Intermediate Hamiltonians for the attractive Hellmann potential in two dimensions

In the continuum in two dimensions, H = −½∇² + V(r) in atomic units, with V(r) = −(1 + 10e^(−5r))/r. Bound the lowest level E with m = 0 and with |m| = 1, by splitting off a solvable Coulomb Hamiltonian H₀ and projecting the rest on N functions. Errors, in brackets, are relative to the binding energy.

Bounds are rounded outwards (lower ones down, upper ones up), and the Sturmians' κ and Z in the safe direction. Errors come from the printed numbers.

Write H = H₀ + W with W > 0. By Cauchy–Schwarz, W ≥ Σ|i⟩(B⁻¹)ᵢⱼ⟨j| for any N functions, where Bᵢⱼ = ⟨i|1/W|j⟩. Bazley takes H₀'s lowest eigenstates, so the levels are bounded below by those of an N×N matrix, but capped at the first level of H₀ that is left out. Ritz's upper bound uses ⟨i|W|j⟩ in place of B⁻¹. Integrals and eigenvalues are enclosed in interval arithmetic, and errors are measured from the middle of a validated node count's interval. The tables give that matrix's lowest eigenvalue, the cap, and the resulting bounds.

For m = 0, −197.133356 < E < −197.133355, and the next level is between −2.8219 and −2.8218. The base potential −11/r leaves W = 10(1 − e^(−5r))/r. H₀'s levels begin −242, −242/9 and −9.68, and its first two reduced radial functions are √r e^(−22r) and (1 − 44r/3)√r e^(−22r/3). In the first, ⟨1/W⟩ ≈ 0.02240131, whose inverse 44.6402 replaces ⟨W⟩ = 2200/49 ≈ 44.8980. For N = 2, with normalized functions, B ≈ [[0.0224013, −0.000861563], [−0.000861563, 0.0405562]] and B⁻¹ ≈ [[44.6768, 0.949099], [0.949099, 24.6773]].
N | matrix's lowest | cap | lower | Ritz | lower, next level
1 | −197.360 | −242/9 | −197.36 (0.11%) | −197.102 (0.016%) | −26.9 (853%)
2 | −197.328 | −9.68 | −197.33 (0.10%) | −197.111 (0.011%) | −9.68 (243%)
3 | −197.322 | −242/49 | −197.33 (0.10%) | −197.112 (0.011%) | −4.94 (75%)
4 | −197.3201 | −242/81 | −197.33 (0.10%) | −197.113 (0.010%) | −2.99 (6.0%)
6 | −197.319 | −242/169 | −197.32 (0.095%) | −197.113 (0.010%) | −2.900 (2.8%)

Bound Coulomb states are not complete, but the Sturmians Sₙ, which are √r e^(−κr) times Laguerre polynomials orthonormal in the weight 1/r, are. With a base −Z/r, they make H₀ + ½κ² diagonal, with entries κ(n + 0.5) − Z for n = 0, 1, …. Projecting W on Sₙ/r then proves E ≥ −½κ² if that diagonal plus B⁻¹ is positive, and no omitted entry is negative. Any Z ≥ 11 keeps W positive, and Z is taken about as large as the omitted entries allow. The Ritz column uses its own κ, at which −½κ² is its result. For N = 1, κ = 19.8618 and Z = 29 give the entries −19.0691 and 0.7927, and B⁻¹ ≈ 19.0691043 lifts the first to 4.3×10⁻⁶. For N = 2, κ = 19.856197 and Z = 49 give the entries −39.0719015, −19.2157045 and 0.6404925. Then B ≈ [[0.025579646256, 0.00062507923428], [0.00062507923428, 0.024512731552]], and the sum [[0.04605643, −0.9975152], [−0.9975152, 21.60486]] has determinant 6.1×10⁻⁶.
N | κ | Z | lower | Sturmian Ritz | time
1 | 19.8618 | 29 | −197.25 (0.059%) | −195.0 (1.1%) | 40 ms
2 | 19.856197 | 49 | −197.13428 (0.00047%) | −197.096 (0.019%) | 0.2 s
From below, one Sturmian beats the best result with six bound states.

For |m| = 1, −1.2701 < E < −1.2700, and the next level is between −0.1534 and −0.1533. With the base −11/r, H₀'s levels begin −242/9, −9.68 and −242/49, and its first two reduced radial functions are r^(3/2) e^(−22r/3) and (1 − 44r/15)r^(3/2) e^(−22r/5). In the first, ⟨1/W⟩ ≈ 0.0372438, whose inverse 26.8501 replaces ⟨W⟩ = 5876200/205379 ≈ 28.6115. For N = 2, with normalized functions, B ≈ [[0.0372438, −0.00795264], [−0.00795264, 0.0843985]] and B⁻¹ ≈ [[27.4014, 2.58196], [2.58196, 12.0918]].
N | matrix's lowest | cap | lower | Ritz | lower, next level
1 | −0.039 | −9.68 | −9.68 (662%) | 1.73 (236%) | −9.68 (6210%)
2 | −1.2889 | −242/49 | −4.94 (289%) | −1.194 (6.0%) | −4.94 (3120%)
3 | −1.3094 | −242/81 | −2.99 (135%) | −1.221 (3.9%) | −2.99 (1850%)
4 | −1.3099 | −2 | −2.00 (57%) | −1.226 (3.5%) | −2.00 (1200%)
6 | −1.3100 | −242/225 | −1.310 (3.1%) | −1.228 (3.3%) | −1.076 (602%)
The cap sets the lower bound on E at N = 1, 2, 3 and 4.

With Sturmians, the entries are κ(n + 1.5) − Z. For N = 1, κ = 4.4 and Z = 11 give the entries −4.4 and 0, and B⁻¹ ≈ 6.62224 lifts the first to 2.2. For N = 2, κ = 3.15 and Z = 11 give the entries −6.275, −3.125 and 0.025. Then B ≈ [[0.1300576, 0.02881564], [0.02881564, 0.1361461]], and the sum [[1.79220, −1.70744], [−1.70744, 4.58143]] has determinant 5.3.
N | κ | Z | lower | Sturmian Ritz | time
1 | 4.4 | 11 | −9.68 (662%) | −0.27 (79%) | 40 ms
2 | 3.15 | 11 | −4.97 (291%) | −0.30 (76%) | 0.1 s
3 | 2.45 | 11 | −3.01 (137%) | −0.36 (72%) | 0.2 s
4 | 2 | 11 | −2.00 (57%) | −0.45 (65%) | 0.2 s
6 | 1.684 | 12.5 | −1.42 (12%) | −0.85 (33%) | 0.4 s
From below, these Sturmians don't beat the best result with six bound states.